Temple and Lehmann bounds for the Hellmann pseudopotential in the s wave

In the continuum in three dimensions, H = −½∇² + V(r) in atomic units, with V(r) = −1/r + 20e^(−r)/r. Bound the lowest level E with ℓ = 0, using N-term polynomials in r times r e^(−0.1r) or in r² times r e^(−0.006r²) as reduced radial functions. Errors are relative to the binding energy.

Bounds are rounded outwards (lower ones down, upper ones up), and Temple's parameter ρ is rounded down. Errors and the gap come from the printed numbers.

Temple's bound, E ≥ ⟨H⟩ − σ²/(ρ − ⟨H⟩) with σ² = ⟨H²⟩ − ⟨H⟩², follows from (H − E)(H − ρ) ≥ 0. It needs a ρ above ⟨H⟩ and no higher than the rest of this sector's spectrum. Interval arithmetic shows V ≥ −0.04843 − 0.1782 sech²(0.12r). That Pöschl–Teller potential, a constant plus ½[α²s(s − 1)/sinh²(αr) − α²b(b + 1) sech²(αr)] with α = 0.12, s = 1 and b = 4.5, adds ½[−α²(b − s − 2n)²] to that constant for n nodes. It therefore has its second level at −0.04843 + ½[−(0.12·1.5)²] ≈ −0.06463, so take ρ = −0.06463. For reference, node counting gives −0.101505 < E < −0.101504. The tables give the N-term Ritz upper bound, that state's variance and Temple bound, and Lehmann's lower bound. Brackets give errors from the middle of the node count's interval.

For u = r e^(−0.1r), Hu/u = −0.9/r − 0.005 + 20e^(−r)/r. ⟨1/r⟩ = 0.1 and ⟨e^(−r)/r⟩ = 1/360 ≈ 0.00277778, so ⟨H⟩ ≈ −0.0394444. The square is 0.81/r² + 0.009/r + 0.000025 − 36e^(−r)/r² − 0.2e^(−r)/r + 400e^(−2r)/r², so ⟨H²⟩ ≈ 0.01620 + 0.00090 + 0.00003 − 0.12000 − 0.00056 + 0.72727 ≈ 0.62384 and σ² ≈ 0.6223. As ⟨H⟩ isn't below ρ, there is no lower bound yet.
With u normalized and ru added, the matrices of 1, H and H² are S ≈ [[1, 15], [15, 300]], H ≈ [[−0.0394444, −0.882407], [−0.882407, −14.2685]] and G ≈ [[0.623842, 0.267916], [0.267916, 0.996452]]. From the unrounded entries, Ritz's equation is λ² − 0.00493827λ − 0.00287772 ≈ 0.
N | Ritz | its σ² | its Temple bound | Lehmann
1 | −0.039 (62%) | 0.622 | none | none
2 | −0.051 (50%) | 0.0917 | none | none
3 | −0.065384 (36%) | 0.02459921 | −32.7 (32100%) | −16.3 (16000%)
4 | −0.07694 (24%) | 0.005884 | −0.555 (447%) | −0.429 (323%)
6 | −0.0909 (10%) | 0.0522 | −2.08 (1950%) | −0.374 (268%)
8 | −0.09434 (7.1%) | 0.142 | −4.88 (4710%) | −0.163 (61%)
At N = 8 (80 ms), the Ritz state's innermost 1% of probability carries over 99% of σ², and its outermost 1% carries under 1%.

For u = r e^(−0.006r²), Hu/u = −1/r + 0.018 − 0.000072r² + 20e^(−r)/r. ⟨1/r⟩ = √30/(25√π) ≈ 0.12360774, ⟨r²⟩ = 125 and ⟨e^(−r)/r⟩ ≈ 0.0027750583, so ⟨H⟩ ≈ −0.0591066. The square is 1/r² − 0.036/r + 0.000324 + 0.000144r − 0.000002592r² + 0.000000005184r⁴ − 40e^(−r)/r² + 0.72e^(−r)/r − 0.00288r e^(−r) + 400e^(−2r)/r², so ⟨H²⟩ ≈ 0.02400 − 0.00445 + 0.00032 + 0.00148 − 0.00032 + 0.00014 − 0.11600 + 0.00200 − 0.00004 + 0.58982 ≈ 0.49695 and σ² ≈ 0.4935. As ⟨H⟩ isn't below ρ, there is no lower bound yet.
Adding r²u gives S ≈ [[1, 125], [125, 26041.7]], H ≈ [[−0.0591066, −9.63826], [−9.63826, −1540.29]] and G ≈ [[0.496945, 0.922674], [0.922674, 105.295]]. From the unrounded entries, Ritz's equation is λ² + 0.0643156λ − 0.000178087 ≈ 0. Lehmann's bound, the best Temple bound in the span, is the root below ρ of det(G − ρH − λ(H − ρS)), here λ² + 43.4335λ − 1.66960 ≈ 0.
N | Ritz | its σ² | its Temple bound | Lehmann
1 | −0.059 (42%) | 0.493 | none | none
2 | −0.066974 (34%) | 0.1395347 | −59.6 (58600%) | −43.5 (42800%)
3 | −0.0725 (29%) | 0.0882 | −11.3 (11000%) | −0.456 (349%)
4 | −0.07762 (24%) | 0.06067 | −4.75 (4580%) | −0.190 (87%)
6 | −0.08538 (16%) | 0.03304 | −1.68 (1560%) | −0.143 (41%)
8 | −0.09074 (11%) | 0.01840 | −0.796 (684%) | −0.132 (30%)
At N = 8 (2.4 s), the Ritz state's innermost 1% of probability carries 93% of σ², and its outermost 1% carries 1%. The node count's ρ = −0.048 would take Lehmann's bound to −0.10211 (0.60%).

With ρ = −0.06463, the tables give at best −0.132 ≤ E ≤ −0.09434, a gap of 37%.